Zero-point energy of IBr₂⁻ with the exact kinetic energy

In IBr₂⁻, let ρ₁ and ρ₂ be the vectors from the central I to the two Br atoms, in units of 2.773 Å, and θ the angle between them. Put uᵢ = 1/|ρᵢ|, zᵢ = 1 − uᵢ and d = cos θ + 1. With the commonest isotopes and the centre of mass removed, in cm⁻¹,

H = −0.02778(∇₁² + ∇₂²) − (0.1314∇₁ + 0.1314∇₂)² + V₁ + V₂ + 0.02778(u₁² + u₂²)(360000d − 86000d²) + W,
Vᵢ = 150000zᵢ² − 248000zᵢ³ + 20000000zᵢ⁶,
W = 88000z₁z₂.

The potential was fitted to B3LYP/def2-TZVPPD gradients near equilibrium, except for the sixth powers, which were added to keep each Vᵢ above most of its quadratic term. The bend had its last coefficient reduced in size, to leave it one minimum. The rounded numbers define H. Bound the lowest of its levels E₀ ≤ E₁ ≤ … with zero angular momentum and no exchange symmetry imposed. All claims are about this model, not about experiment.

Bounds, including any figure marked "at least", are rounded outwards (lower ones down, upper ones up), and the coefficients of inequalities in the safe direction. Gaps and percentages come from the printed bounds.

Three steps lead to a solvable operator below H. The term with the sum of gradients is the central I atom's kinetic energy, which is nonnegative and is dropped. By Sturm's theorem Vᵢ ≥ 122000zᵢ². And completing squares, 88000z₁z₂ ≥ −44000(z₁² + z₂²).

At zero angular momentum ψ depends only on the lengths ρᵢ and on c = cos θ, and on ρ₁ρ₂ψ each −∇ᵢ² acts as −∂²/∂ρᵢ² + uᵢ²L², with L² = −∂_c(1 − c²)∂_c. What is left therefore separates, since both bonds see the same angular operator L² + 360000d − 86000d². Its lowest levels λ are at least 847.78 and 2542.4, as found in Legendre polynomials with the potential among high degrees replaced by its minimum.

Each bond is then a Kratzer problem k(−∂²/∂ρ² + λu²) + Dz², with levels D(1 − g/n²) for g = D/k and n = v + ½ + √(g + λ + ¼), v = 0, 1, …. For I–Br, k = 0.02778 and D = 122000 − 44000 = 78000, so g ≈ 2807780 and the lowest has n − √g ≈ 0.753027 and an energy of at least 70.05. Adding the two bonds' energies at the same λ, for quanta (v₁, v₂, angular), gives E₀ ≥ 140.1 from (0, 0, 0), E₁ ≥ 232.99 from (0, 1, 0), E₂ ≥ 232.99 from (1, 0, 0) and E₃ ≥ 234.06 from (0, 0, 1) (800 ms).

That bound on E₀ is 84.8 under the best upper bound below, or 38% of E₀. In the best trial state below (uncertified), the central atom's kinetic energy accounts for 41.9 of it, the lowered stretching curves for 15.7 and the cross terms for 16.9; the other 10.3 is gained by relaxing the state.

Temple's inequality needs a bound on E₁ above E₀ ≈ 224.9, and 232.99 leaves a margin of only 8.1. Call the separable operator H₀. The levels of H₀ + t(H − H₀) rise with t, so a lower bound at one t holds at all larger t, and for H. If at some t a level's Ritz value is under the known bound on the next, Lehmann's method bounds that level and all lower ones from below. Starting from the separable state (0, 2, 0), with 520 functions (25 s):

t | known | Ritz value of the level beneath, at this t | new bounds
0.54 | E₄ ≥ 325.72 | 319.7 | E₃ ≥ 319.7, E₁ ≥ 310

Now take ρ₁^1826.7 exp(−1825ρ₁) ρ₂^1826.7 exp(−1825ρ₂) (1 − cos θ)^566 times a polynomial in ρ₁, ρ₂ and cos θ. All integrals are rational multiples of its norm (3.2 s). The Ritz energy ε is an upper bound, and with E₁ ≥ 310 and the variance σ², Temple's lower bound is ε − σ²/(310 − ε), provided that the denominator is positive.

degree | functions | ε | σ² | Temple's bound | gap/E₀
0 | 1 | 234.7 | 3100 | 193.5 | 18%
2 | 10 | 225.6 | 342.2 | 221.4 | 1.9%
4 | 35 | 224.96 | 27.25 | 224.63 | 0.15%
6 | 84 | 224.923 | 1.893 | 224.900 | 0.010%
8 | 165 | 224.9213 | 0.1236 | 224.9198 | 0.00067%
10 | 286 | 224.921199 | 0.007604 | 224.921108 | 4.0×10⁻⁵%

So 224.921108 ≤ E₀ ≤ 224.921199 for IBr₂⁻. The harmonic frequencies of this H are 162.543, 146.824, 70.607 and 70.607, and half their sum, 225.2905, is too high by at least 0.36. The best state has ⟨zᵢ⟩ = 0.00113 and ⟨d⟩ = 0.0018, uncertified.

Gaps and ratios use the printed bounds unless stated. Intermediate decimals and uncertified values are each rounded from full precision, but the half sum and the gain from relaxing use the printed ones. The final lower bound is the row of degree 10.